Searching for the best lower bound from a fixed number of operators: 6 electrons in 6 orbitals of the cation [CH2+]C(C)=NC#N

The cation C₄H₅N₂⁺ (SMILES [CH2+]C(C)=NC#N, with its heavy atoms numbered from the left). Bond lengths in Å: C1–C2 1.40; C1–H7 1.08. We keep 6 electrons in 6 localized RHF/6-31G orbitals, and freeze the other 36. Filled in the mean field: 1 = σ(C1–C2), 2 = σ(C1–H7), 3 = sp(N4). Empty: 4 = p(C1), 5 = σ*(C1–H7), 6 = σ*(C1–C2).

Let a_p and b_p remove an up and a down electron from orbital p, and E_pq = a_p†a_q + b_p†b_q. Then H = Σ h_pq E_pq + ½ Σ (pq|rs) (E_pq E_rs − δ_qr E_ps) is defined by these rounded integrals, with h_pq = h_qp and (pq|rs) = (qp|rs) = (rs|pq). Any others are set to zero. That can drop small repulsion integrals, apart from their mean field, which we add to h. With that and the rounding, this H is only a model of the active space. Energies are in millihartree.
h11 = −3312, h22 = −2985, h33 = −2527, h44 = −2516, h55 = −2021, h66 = −2113, h12 = −159, h13 = −30, h15 = −50, h16 = −106, h23 = −6, h25 = −217, h26 = −79, h35 = 3, h36 = 21, h56 = −54
(11|11) = 750, (11|22) = 424, (11|33) = 285, (11|44) = 497, (11|55) = 409, (11|66) = 671, (22|22) = 709, (22|33) = 228, (22|44) = 473, (22|55) = 648, (22|66) = 426, (33|33) = 713, (33|44) = 250, (33|55) = 220, (33|66) = 290, (44|44) = 526, (44|55) = 442, (44|66) = 489, (55|55) = 653, (55|66) = 409, (66|66) = 655
(12|12) = 17, (14|14) = 30, (15|15) = 18, (16|16) = 151, (24|24) = 40, (25|25) = 159, (26|26) = 22, (36|36) = 7, (45|45) = 24, (46|46) = 33, (56|56) = 19
(11|13) = −14, (11|15) = −8, (11|25) = 103, (11|26) = 33, (11|36) = −23, (22|12) = 25, (22|13) = −9, (22|15) = 25, (22|16) = 93, (22|23) = −9, (22|25) = 13, (22|26) = −4, (22|35) = −5, (22|36) = −13, (22|56) = 5, (33|12) = 11, (33|13) = 9, (33|15) = 7, (33|16) = −33, (33|25) = 6, (33|26) = 15, (33|35) = 7, (33|36) = 41, (33|56) = 8, (44|12) = 12, (44|13) = −11, (44|16) = 76, (44|23) = −5, (44|25) = 106, (44|26) = 5, (44|36) = −17, (44|56) = −9, (55|12) = 15, (55|13) = −9, (55|15) = 19, (55|16) = 90, (55|23) = −7, (55|25) = −31, (55|26) = −7, (55|35) = −4, (55|36) = −12, (66|13) = −10, (66|15) = −7, (66|16) = −17, (66|23) = −4, (66|25) = 102, (66|26) = 24, (66|36) = −22, (66|56) = −5
(12|15) = 16, (12|16) = 13, (12|25) = 7, (12|26) = 14, (12|56) = 14, (13|16) = −10, (13|25) = −6, (14|24) = 18, (14|45) = 13, (14|46) = 25, (15|25) = −4, (15|26) = 13, (15|56) = 16, (16|25) = 39, (16|26) = −10, (16|36) = −5, (16|56) = −8, (24|45) = 27, (24|46) = 16, (25|26) = 4, (25|36) = −8, (25|56) = −11, (26|56) = 17, (45|46) = 11

E₀ is the lowest energy of this finite-basis H for 6 electrons with total spin 0. ⟨H⟩ is linear in the moments γ_pq = ⟨E_pq⟩ and Γ(pq|rs) = ⟨E_pq E_rs⟩ − δ_qr γ_ps, the spin-free one- and two-electron reduced density matrices (RDMs). As H is real, we can take the state to be real, with γ_pq = γ_qp and Γ(pq|rs) = Γ(rs|pq) = Γ(qp|sr). Minimizing ⟨H⟩ over all values of the moments that meet a chosen set of necessary conditions is a semidefinite program, and gives a lower bound (the variational 2-RDM method, or bootstrap).

Our operators are the excitations E_pq, the triplet excitations M_pq = √6 b_p†a_q, the singlet pairs S_pq = b_q a_p + b_p a_q, the triplet pairs T_pq = √6 a_q a_p, the hole pairs S† and T†, and c_p = √2 a_p and c†. The square roots only clear fractions. Averaging a state over all directions of its spin leaves γ and Γ unchanged, so we always do so, for trial states too. Then γ and Γ determine the averages of our operators' products. Normal ordering gives
⟨E_pq†E_rs⟩ = δ_pr γ_qs + Γ(qp|rs)
⟨M_pq†M_rs⟩ = 3δ_pr γ_qs − Γ(qp|rs) − 2Γ(qs|rp)
⟨S_pq†S_rs⟩ = Γ(pr|qs) + Γ(ps|qr)
For holes, add 2δ_pq w_rs + 2δ_rs w_pq − δ_ps w_rq − δ_rq w_ps to each Γ(pq|rs), where w = δ − γ.

The N-representability conditions that we impose are:
- Sum rules, two for the number of electrons and one for the total spin: Σ γ_pp = 6, Σ_r Γ(pq|rr) = 5γ_pq and Σ_r Γ(pr|rq) = −γ_pq.
- Box bounds: 0 ≤ γ_pp ≤ 2, 0 ≤ Γ(pp|qq) ≤ 4, and any other γ is within ±1 and Γ within ±2.
- ⟨A†A⟩ ≥ 0 for each single operator A above.
- The square O†O has ⟨O†O⟩ ≥ 0 for every real combination O of the operators in a chosen basis, so that their moment matrix ⟨A†B⟩ is positive semidefinite. It has a block for each type of operator, and the constant 1 counts as type E. Complete blocks give the P (S, T), Q (S†, T†) and G (E, M) conditions.

This H is small enough to diagonalize, so we do that first. To make a trial state, we take the main kets of the exact lowest state, and optimize and round their amplitudes. This trial state, which we don't normalize, gives an upper bound. In its kets, pq creates the singlet pair a_p†b_q† + a_q†b_p†, and pp creates a_p†b_p†.
ψ = 500|11 22 33⟩ − 44|11 33 55⟩ − 32|22 33 66⟩ − 15|11 33 44⟩ − 9|22 33 44⟩ − 8|16 25 33⟩ + 6|12 33 44⟩ − 4|11 33 66⟩ − 4|12 33 66⟩ − 4|15 26 33⟩ − 3|12 33 55⟩ − 3|22 33 55⟩ + 3|33 55 66⟩ + 2|11 25 36⟩
Its energy is U ≈ −11790.448, and its correlation energy, counted from its first ket, is 28. The orbitals hold 1.99, 1.98, 2.00, 0.00, 0.02 and 0.01 electrons. By the gap we mean U minus the lower bound, and by a gain or loss a rise or fall of the lower bound. We also solve with complete blocks beforehand, and use that bound and E₀ to judge our progress and decide when to stop.

We start with the operators that come nearest to annihilating ψ, those whose ⟨A†A⟩ in ψ is under 0.1 times its average over all states with this number and spin:
Block E: all but the constant, E11, E22, E33, E41, E42, E43, E51, E52, E53, E61, E62 and E63
Block M: all but M41, M42, M43, M51, M52, M53, M61, M62 and M63
Block S: all but S11, S12, S13, S22, S23 and S33
Block S†: all but S44†, S45†, S46†, S55†, S56† and S66†
Block T: all but T12, T13 and T23
Block T†: all but T45†, T46† and T56†
Block c: c4, c5, c6
Block c†: c1†, c2†, c3†
The bound is then −13026.

We may add 12 operators, and want the smallest gap. We first choose them greedily. At each step we look for single operators or small groups that would rule out the current minimizer, and shortlist them, mainly by cheap estimates that use ψ. We try each candidate by solving again, and keep the one that raises the bound most per operator. Those that we show or work through are picked afterwards: the winner, and a sample that favours large gains and violations. Choices are made before rounding, and ties or very near ties are broken arbitrarily. Gains, losses and computed bounds follow from the rounded gaps, so a very small gain or loss shows as zero. Moments, matrix entries, weights and other diagnostics are each rounded from unrounded values, so they can disagree in the last digits, or show as zero when small. Numbers are computed in floating point unless they are called proved. Proved bounds are rounded outwards, and the windows between them come from the printed numbers, as do percentages. By the minimizer we mean the optimal moments, taken near their analytic centre if they aren't unique.

The dual solution is a certificate: it writes ⟨H⟩ as the bound plus nonnegative terms, such as weighted squares. A term's slack is its value in ψ, so the slacks add up to the gap and show where the bound, or ψ, falls short. In a tight certificate, an operator's square can therefore have a large weight only if the operator nearly annihilates ψ. A certificate's split into squares isn't unique, so squares that we quote in different places can come from different splits. In tables, O combines the new operators, and perhaps some already in the basis, so that its square has a negative average at the minimizer.

Step 1. The gap is 1236. We try 25 candidates, and show 9.
Slack in each block or other part of the certificate, leaving out any that rounds to zero: box bounds 1210, single operators 8, E 5, M 4, S 3, S† 4, T 1, T† 1.
The off-diagonal moments that lower the minimizer's energy most, relative to ψ, are γ25 = 1 (0.00 in ψ; coefficient −434 in ⟨H⟩, counting every term with this moment), Γ(25|25) = −2 (−0.17 in ψ; coefficient 159 in ⟨H⟩) and Γ(16|16) = −2 (−0.13 in ψ; coefficient 151 in ⟨H⟩).
add | O | ⟨O†O⟩ | in ψ | gain
E52 | E15 − E16 − E52 | −6.0 | 1.9 | 515
M51 | M15 − M25 − M51 | −18 | 5.8 | 235
M52 | M15 − M16 + M52 | −18 | 5.8 | 419
M61 | M16 + M25 − M61 | −18 | 5.2 | 430
M62 | M15 − M16 − M62 | −18 | 5.7 | 296
S11 | S11 + S44 + S55 | −12 | 3.8 | 387
S13 | S66 − 0.8 S13 | −5.1 | 1.3 | 22
S66† | S11† − S12† + S66† | −12 | 3.4 | 402
c1, c2 | c5 − 0.4 c1 − 0.4 c2 | −1.0 | 0.65 | 6
We keep E52, which moves an electron from σ(C1–H7) to σ*(C1–H7). To see why E25 and E52 go together, note that E25|11 33 55⟩ = E52|11 22 33⟩. These kets have amplitudes −44 and 500 in ψ, so they cancel in E25 + 0.088 E52. Its square averages to 0.0014 in ψ, against 0.017 for E25 alone. The new certificate has E52 in the square of E25 + 0.49 E16 + 0.19 E52 + 0.15 E44 + …, with weight 429, and its cross terms with E52 supply all of the coefficient 159 of Γ(25|25) in ⟨H⟩.

Step 2. The gap is 721. We try 26 candidates.
Slack by part: box bounds 696, E 11, M 5, S 4, S† 3, T 1, T† 1.
Terms with most slack, taking at most one from each block: 151(2 + Γ(16|16)) has 283; 40(2 + Γ(24|24)) has 78.
Off the diagonal, the energy is lowered most by Γ(16|16) = −2 (−0.13 in ψ; coefficient 151 in ⟨H⟩), Γ(24|24) = −2 (−0.06 in ψ; coefficient 40 in ⟨H⟩) and Γ(14|24) = −2 (−0.02 in ψ; coefficient 36 in ⟨H⟩).
As a check, we then solve for each operator not yet in block E, with these gains: the constant → 0; E11 → 0; E22 → 0; E33 → 0; E41 → 127; E42 → 146; E43 → 0; E51 → 87; E53 → 0; E61 → 342; E62 → 134; E63 → 34.
And for each not yet in block M: M41 → 128; M42 → 148; M43 → 0; M51 → 87; M52 → 59; M53 → 0; M61 → 388; M62 → 133; M63 → 34.
And for each not yet in block S: S11 → 375; S12 → 163; S13 → 20; S22 → 129; S23 → 0; S33 → 14.
And for each not yet in block S†: S44† → 207; S45† → 0; S46† → 0; S55† → 45; S56† → 53; S66† → 396.
And for each not yet in block T: T12 → 44; T13 → 0; T23 → 0.
And for each not yet in block T†: T45† → 0; T46† → 0; T56† → 42.
The best of these is also the best of our candidates. We keep S66†, which puts a singlet pair into σ*(C1–C2). Note that S11†|22 33 66⟩ = S66†|11 22 33⟩. These kets have amplitudes −32 and 500 in ψ, so they cancel in S11† + 0.064 S66†. Its square averages to 0.0014 in ψ, against 0.018 for S11† alone. The new certificate has S66† in the square of S11† + 0.15 S22† + 0.14 S66† − 0.13 S12† + …, with weight 276, and its cross terms with S66† supply all of the coefficient 151 of Γ(16|16) in ⟨H⟩.

Step 3. The gap is 325. We try 27 candidates, and show 11.
Terms with most slack: 40(2 + Γ(24|24)) has 78; 36(2 + Γ(14|24)) has 71.
(a) The minimizer has Γ(14|24) = −2 (−0.02 in ψ; coefficient 36 in ⟨H⟩), γ11 = 1.97, γ44 = 0.03, Γ(11|44) = 0.00, Γ(14|41) = 0.00, Γ(22|44) = 0.04 and Γ(24|42) = −0.02. For O = M24 − 0.6 M41,
⟨O†O⟩ = [3γ44 − 2Γ(22|44) − Γ(24|42)] + 0.36[3γ11 − 2Γ(11|44) − Γ(14|41)] + 3.6Γ(14|24) = 0.03 + 2.13 − 7.20 = −5.04, against 2.1 in ψ.
Adding M41 would constrain Γ(14|24) and Γ(14|14), whose box-bound terms have slack 71 + 59 = 130. It gains 124.
(b) The minimizer has Γ(11|22) = 3.88, Γ(12|21) = −1.94 and Γ(44|44) = 0.01. For O = S44 + 0.8 S12,
⟨O†O⟩ = 2Γ(44|44) + 0.64[Γ(11|22) + Γ(12|21)] + 3.2Γ(14|24) = 0.02 + 1.24 − 6.40 = −5.14, against 1.2 in ψ.
Adding S12 would constrain Γ(14|24) and Γ(15|26), whose box-bound terms have slack 71 + 52 = 123. It gains 120.
(c) The minimizer has Γ(14|24) = −2 (−0.02 in ψ; coefficient 36 in ⟨H⟩) and Γ(24|24) = −2 (−0.06 in ψ; coefficient 40 in ⟨H⟩). For A = S12†, B = S22† and C = S44†,
⟨A†A⟩ = 2 − γ11 − γ22 + Γ(11|22) + Γ(12|21) = 0.01
⟨A†B⟩ = −2γ12 + 2Γ(12|22) = 0.00, ⟨B†B⟩ = 4 − 4γ22 + 2Γ(22|22) = 0.01
⟨A†C⟩ = 2Γ(14|24) = −4, ⟨B†C⟩ = 2Γ(24|24) = −4, ⟨C†C⟩ = 4 − 4γ44 + 2Γ(44|44) = 3.90
So O = A + B + C has ⟨O†O⟩ = −12, against 3.7 in ψ.
Adding S44† would constrain Γ(24|24), Γ(14|24) and Γ(14|14), whose box-bound terms have slack 78 + 71 + 59 = 208. It gains 205.
Gains from other candidates: E41 → 122; E41 and E42 → 197; E42 → 141; M42 → 142; M61 → 55; M62 → 44; S56† → 51; T56† → 35.
We keep S44†, which puts a singlet pair into p(C1).

Step 4. The gap is 119.9. We try 24 candidates, and show 9.
Terms with most slack: 26(2 + Γ(15|26)) has 52; 18(2 + Γ(15|15)) has 36; the square of E25 + 0.67 E16 + 0.23 E52 − 0.14 E36 + … with weight 316 has 12.
(a) The minimizer has Γ(15|26) = −2 (0.00 in ψ; coefficient 26 in ⟨H⟩), γ11 = 1.96, γ66 = 0.01, Γ(15|51) = −0.03 and Γ(26|62) = −0.01. For O = E26 + 0.6 E51,
⟨O†O⟩ = [γ66 + Γ(26|62)] + 0.36[γ11 + Γ(15|51)] + 1.2Γ(15|26) = 0.00 + 0.69 − 2.40 = −1.71, against 0.71 in ψ.
Adding E51 would constrain Γ(15|26) and Γ(15|15), whose box-bound terms have slack 52 + 36 = 88. It gains 85.5.
(b) The minimizer has γ22 = 1.96 and γ55 = 0.04. For O = E15 + 0.6 E62,
⟨O†O⟩ = [γ55 + Γ(15|51)] + 0.36[γ22 + Γ(26|62)] + 1.2Γ(15|26) = 0.01 + 0.70 − 2.40 = −1.69, against 0.71 in ψ.
Adding E62 would constrain Γ(15|26), whose box-bound term has slack 52. It gains 50.0.
(c) The minimizer has Γ(15|26) = −2 (0.00 in ψ; coefficient 26 in ⟨H⟩). For A = S12† and B = S56†,
⟨A†A⟩ = 2 − γ11 − γ22 + Γ(11|22) + Γ(12|21) = 0.02
⟨A†B⟩ = Γ(15|26) + Γ(16|25) = −2.14, ⟨B†B⟩ = 2 − γ55 − γ66 + Γ(55|66) + Γ(56|65) = 1.96
So O = A + 0.6B has ⟨O†O⟩ = −1.8, against 0.66 in ψ.
Adding S56† would constrain Γ(15|26), whose box-bound term has slack 52. It gains 52.6.
Gains from other candidates: M51 → 84.0; M61 → 54.3; S11 → 40.9; S12 → 53.2; S55† → 46.5; T56† → 33.3.
We keep E51, which moves an electron from σ(C1–C2) to σ*(C1–H7).

If a square averages to −v at the minimizer, forcing it up to zero should raise the bound by about kv²/2, where k is its stiffness. A new operator often gains more than that, since it allows other squares too. One extra solve gives the stiffness of every square: 1/k = gᵀ(∇²Φ)⁻¹g, where g is the gradient of that average with respect to the independent moments, and Φ = −μ Σ log det is the interior-point solver's barrier, summed over the blocks and scalar inequalities, at the central path's point with μ = gap/200. These estimates can be a poor guide, so we leave them out at steps where box bounds account for much of the gap, and out of a step's table, or its set of worked examples, if that has an estimate far above the gap.

Step 5. The gap is 34.4. We try 25 candidates, and show 11.
Terms with most slack: the square of E25 + 0.57 E16 + 0.22 E52 − 0.12 E36 + … with weight 346 has 12; the square of S11† + 0.38 S22† + 0.15 S66† − 0.09 S13† + … with weight 223 has 7.
(a) The minimizer has Γ(16|16) = −0.27 (−0.13 in ψ; coefficient 151 in ⟨H⟩), Γ(16|25) = −0.15 (−0.05 in ψ; coefficient 78 in ⟨H⟩), γ11 = 1.96, γ22 = 1.96, γ66 = 0.014, Γ(16|52) = 0.02, Γ(16|61) = 0.000 and Γ(25|52) = 0.02. For O = E16 + 0.1 E52 + 0.1 E61,
⟨O†O⟩ = [γ66 + Γ(16|61)] + 0.01[γ22 + Γ(25|52)] + 0.01[γ11 + Γ(16|61)] + 0.2Γ(16|25) + 0.2Γ(16|16) + 0.02Γ(16|52) = 0.014 + 0.020 + 0.020 − 0.030 − 0.054 + 0.000 = −0.030, against 0.014 in ψ.
Adding E61 would give the enlarged matrix the lowest eigenvalue −0.046, whose eigenvector's square has stiffness 7300, which suggests a gain of 7.7. It gains 10.3.
(b) The minimizer has Γ(11|66) = 0.001. For O = M16 − 0.1 M61,
⟨O†O⟩ = [3γ66 − 2Γ(11|66) − Γ(16|61)] + 0.01[3γ11 − 2Γ(11|66) − Γ(16|61)] + 0.6Γ(16|16) = 0.040 + 0.059 − 0.162 = −0.063, against 0.0085 in ψ.
Adding M61 would give eigenvalue −0.11 and stiffness 260, so we expect 1.6. It gains 5.3.
(c) The minimizer has Γ(25|25) = −0.34 (−0.17 in ψ; coefficient 159 in ⟨H⟩), γ55 = 0.037 and Γ(22|55) = 0.023. For O = M25 − 0.2 M52,
⟨O†O⟩ = [3γ55 − 2Γ(22|55) − Γ(25|52)] + 0.04[3γ22 − 2Γ(22|55) − Γ(25|52)] + 1.2Γ(25|25) = 0.045 + 0.233 − 0.408 = −0.130, against 0.075 in ψ.
Adding M52 would give eigenvalue −0.17 and stiffness 26, so we expect 0.4. It gains 6.1.
Gains from other candidates: E42 → 1.0; M52 and M61 → 11.4; M62 → 0.6; S11 → 5.0; S12 → 2.0; S22 → 8.1; S55† → 9.8; S56† → 1.8.
We keep E61, which moves an electron from σ(C1–C2) to σ*(C1–C2). Note that E16|22 33 66⟩ = E61|11 22 33⟩. These kets have amplitudes −32 and 500 in ψ, so they cancel in E16 + 0.064 E61. Its square averages to 0.0013 in ψ, against 0.0094 for E16 alone. The new certificate has E61 in the square of E16 + 0.4 E25 − 0.15 E66 + 0.1 E61 + …, with weight 388, and its cross terms with E61 supply 81 of the coefficient 151 of Γ(16|16) in ⟨H⟩.

Steps 6 to 12, showing only what we keep:
step | gap | add | O | ⟨O†O⟩ | in ψ | gain
6 | 24.10 | S55† | S22† + 0.2 S55† | −0.10 | 0.054 | 10.98
7 | 13.12 | S56† | S12† − 0.7 S23† + 0.2 S56† | −0.038 | 0.060 | 3.38
8 | 9.74 | S22 | S55 + 0.1 S22 | −0.042 | 0.0010 | 2.24
9 | 7.50 | S11 | S66 + 0.1 S11 | −0.025 | 0.0059 | 1.69
10 | 5.81 | E63 | E25 + 0.1 E52 − 0.06 E63 | −0.0050 | 0.0069 | 0.81
11 | 5.00 | S12 | S56 + 0.8 S44 + 0.1 S12 | −0.015 | 0.010 | 0.61
12 | 4.39 | M52 | M25 − 0.5 M66 − 0.4 M15 + 0.4 M16 − 0.1 M52 | −0.0039 | 0.0086 | 0.19

With 12 operators added, the bound is −11794.65 and the gap is 4.20.

Later choices can make earlier ones redundant, so we next try swaps. We take out each of the added operators in turn, try up to 20 likely others in its place, and list the best of them. For up to seven rounds we make the best swap, unless it gains very little. After the first round, a table may show only the best swap and a random sample of the others.

Swap 1. The gap is 4.20.
take out | gap without it | put in | gap then
E51 | 4.28 | M61 | 3.59
E52 | 12.40 | M62 | 12.10
E61 | 9.95 | M62 | 9.82
E63 | 4.95 | M61 | 4.26
M52 | 4.39 | M61 | 4.28
S11 | 5.78 | M61 | 4.64
S12 | 4.69 | M61 | 3.95
S22 | 6.02 | M61 | 5.41
S44† | 8.06 | M61 | 6.83
S55† | 7.91 | M61 | 6.92
S56† | 5.35 | M61 | 3.87
S66† | 7.60 | M61 | 6.22
Without E51, the minimizer has Γ(15|26) = −0.05 (0.00 in ψ; coefficient 26 in ⟨H⟩) and Γ(16|16) = −0.152 (−0.127 in ψ; coefficient 151 in ⟨H⟩). For A = M16, B = M25, C = M52 and D = M61,
⟨A†A⟩ = 3γ66 − 2Γ(11|66) − Γ(16|61) = 0.038
⟨A†B⟩ = −2Γ(12|56) − Γ(16|52) = 0.002, ⟨B†B⟩ = 3γ55 − 2Γ(22|55) − Γ(25|52) = 0.059
⟨A†C⟩ = −2Γ(15|26) − Γ(16|25) = 0.15, ⟨B†C⟩ = −3Γ(25|25) = 0.55, ⟨C†C⟩ = 3γ22 − 2Γ(22|55) − Γ(25|52) = 5.94
⟨A†D⟩ = −3Γ(16|16) = 0.46, ⟨B†D⟩ = −2Γ(15|26) − Γ(16|25) = 0.15, ⟨C†D⟩ = −2Γ(12|56) − Γ(16|52) = 0.00, ⟨D†D⟩ = 3γ11 − 2Γ(11|66) − Γ(16|61) = 5.96
So O = A + 0.9B − 0.1C − 0.1D has ⟨O†O⟩ = −0.040, against 0.0066 in ψ.
We swap E51 for M61.

Swap 2. The gap is 3.59.
Terms with most slack: the square of E12 − 0.87 E16 + 0.74 E26 − 0.7 E21 + … with weight 60 has 0.7; the square of S12† + 0.62 S16† + 0.46 S25† + 0.34 S22† + … with weight 105 has 0.5.
take out | gap without it | put in | gap then
E52 | 12.51 | M62 | 12.23
E61 | 9.96 | M51 | 9.69
E63 | 4.32 | M62 | 4.17
M52 | 4.36 | E62 | 4.25
M61 | 4.28 | E62 | 4.18
S11 | 4.70 | E62 | 4.52
S12 | 4.07 | E62 | 3.89
S22 | 5.49 | E62 | 5.33
S44† | 6.86 | E42 | 6.76
S55† | 6.95 | M42 | 6.60
S56† | 3.94 | E62 | 3.78
S66† | 6.29 | S33 | 5.75
These swaps would gain very little, if anything, so we stop.

A greedy search favours the blocks that it has already opened. So for each block that lacks more than 6 operators at the start, we also try filling it first, and using the others only once it stops gaining. In both stages we undo any last steps that gain little per operator. These are the operators picked, with the gap after each:
Block E first: E52 → 721; E61 → 379; E42 → 237.5; E62 → 145.0; E41 → 88.3; E51 → 52.9; E63 → 39.3; E11 and E22 → 34.1; the constant → 33.0; S22 → 18.23; S11 → 7.92.
Block M first: M61 → 806; M52 → 473; M62 → 290.1; M42 → 148.4; M41 → 91.1; M51 → 48.7; M63 → 34.6; M53 → 33.3; E52 → 21.94; E61 → 17.91; S22 → 13.96; S11 → 11.33.
We also try a beam search, with a tighter shortlist. It extends each basis by only its most promising candidates, and keeps the best four such bases of each size, counting those with equal gaps as one. It picks these, with the gap after each: E52 → 721; M61 → 333; S44† → 130.5; S66† → 65.6; S55† → 20.98; E61 → 14.20; M52 → 9.59; S22 → 6.67; S11 → 5.22; S12 → 4.63; E11 and E22 → 3.18.

We can also work downwards, by completing blocks and then repeatedly dropping the new operators that the certificate needs least, until few enough are left:
blocks completed | new operators | gap with them all | left after pruning | gap
all | 46 | 1.723 | E11, E22, E52, E61, E63, S11, S12, S22, S44†, S55†, S56†, S66† | 3.37
We also try completing block E, but even that doesn't beat the greedy choice, so we don't prune it.

The best choice that we kept is E11, E22, E52, E61, M52, M61, S11, S12, S22, S44†, S55† and S66†, with a gap of 3.18 against the greedy 4.20. It has 9 operators in common with the greedy choice.

Completing every block, which gives all of P, Q and G, would leave a gap of 1.723. Adding the T1 and T2 conditions as well, ⟨O†O + OO†⟩ ≥ 0 for every cubic O, would leave 0.193.

The sum-of-squares certificate for the conditions that we chose, rounded to rational numbers and verified in exact arithmetic, proves E₀ ≥ −11793.63. These are some of its main squares:
weight | operator | slack
349 | E16 − 0.27 E36 + 0.2 E22 − 0.2 E11 + … | 0.32
331 | E25 − 0.18 E55 + 0.18 E11 − 0.18 E22 + … | 0.24
137 | S66 + 0.15 S55 + 0.1 S44 + 0.07 S11 + … | 0.06
109 | S22† + 0.29 S12† + 0.21 S11† + 0.09 S55† + … | 0.09
64 | S55 + 0.22 S56 + 0.09 S22 + 0.09 S16 + … | 0.02
62 | M16 + 0.42 M25 − 0.17 M26 + 0.15 M36 + … | 0.08
Since E16 takes an electron from the nearly empty σ*(C1–C2), it nearly annihilates ψ, and its square averages to only 0.0094 there.

With the trial state, we have proved −11793.63 ≤ E₀ ≤ −11790.44, a window of 3.19, or 11% of ψ's correlation energy. Our earlier diagonalization gave E₀ ≈ −11790.63, so the lower bound is off by 3.00 and the upper by 0.19.